Building the Kantorovich potential of four electrons on 7 sites of a body-centred cubic lattice

A finite lattice model has four electrons, at most one per site. With coordinates in units of 1/√3, the sites are A (1,0,0), B (2,1,1), C (1,0,2), D (3,0,2), E (1,2,2), F (0,1,3), G (2,1,3). The Coulomb pair energy 36/r is rounded to w = 36, 31, 22, 19 at squared distances r² = 1, 4/3, 8/3, 11/3. The mean occupations are ρ = A 0.2, B 0.5, C 0.5, D 0.9, E 0.4, F 0.9, G 0.6. A plan is a mixture of configurations (lists of occupied sites) with these means, and V is the least mean repulsion of any plan. No quantum state with these occupations has less.

The pair energies are
   B  C  D  E  F  G
A 36 31 22 22 19 19
B    36 36 36 22 31
C       31 31 36 36
D          22 19 36
E             36 36
F                31

Given any potential u on the sites, call a configuration's repulsion minus its sum of u its net energy. If c is the lowest of the 35 net energies, averaging gives V ≥ c + Σ u_i ρ_i. Start from u = 0. The lowest configuration is ADEF, so V ≥ c = 22 + 22 + 19 + 22 + 19 + 36 = 140.

If every lowest configuration has at most k electrons in a set S, but ρ(S) > k, raising u on S by δ gains δ(ρ(S) − k), until a fuller configuration ties. Each step scans many sets for an S with a large gain. It lists the configurations that are lowest, then one that ties with them soonest and its present net energy.
1. S = BCDEFG has ρ = 3.8 but gets 3 from ADEF. BDEF has 4 there, at 171, so δ = 31. Now u = (0, 31, 31, 31, 31, 31, 31), c = 47, V ≥ 164.8.
2. S = CG has ρ = 1.1 but gets none from ADEF, BDEF. BDFG has 1 there, at 175 − 31 − 31 − 31 − 31 = 51, so δ = 4. Now u = (0, 31, 35, 31, 31, 31, 35), c = 47, V ≥ 169.2.
3. S = ABCEG has ρ = 2.2 but gets 2 from ADEF, BDEF, BDFG, CDEF. ADEG has 3 there, at 157 − 31 − 31 − 35 = 60, so δ = 13. Now u = (13, 44, 48, 31, 44, 31, 48), c = 21, V ≥ 171.8.
4. S = ABCD has ρ = 2.1 but gets 2 from ADEF, ADEG, BCFG, BDEF, BDFG, CDEF, CDEG. ACDE has 3 there, at 159 − 13 − 48 − 31 − 44 = 23, so δ = 2. Now u = (15, 46, 50, 33, 44, 31, 48), c = 17, V ≥ 172.
5. S = ACDFG has ρ = 3.1 but gets at most 3 from ACDE, ADEF, ADEG, BCFG, BDEF, BDFG, CDEF, CDEG. ADFG has 4 there, at 146 − 15 − 33 − 31 − 48 = 19, so δ = 2. Now u = (17, 46, 52, 35, 44, 33, 50), c = 11, V ≥ 172.2.

The lowest configurations can now be mixed into ρ, and such a plan attains the bound:
probability | configuration | repulsion | sum of u
0.4 | BDFG | 36 + 22 + 31 + 19 + 36 + 31 = 175 | 164
0.3 | CDEF | 31 + 31 + 36 + 22 + 19 + 36 = 175 | 164
0.1 | ACDE | 31 + 22 + 22 + 31 + 31 + 22 = 159 | 148
0.1 | ADFG | 22 + 19 + 19 + 19 + 36 + 31 = 146 | 135
0.1 | BCFG | 36 + 22 + 31 + 36 + 36 + 31 = 192 | 181
Hence V = 0.4·175 + 0.3·175 + 0.1·159 + 0.1·146 + 0.1·192 = 172.2, which is 25.76 below the mean field, Σ_{i<j} w_ij ρ_i ρ_j = 197.96. Relative to that 25.76, the gap was 125% initially, 29% after step 1, 1.6% after step 3 and 0.78% after step 4.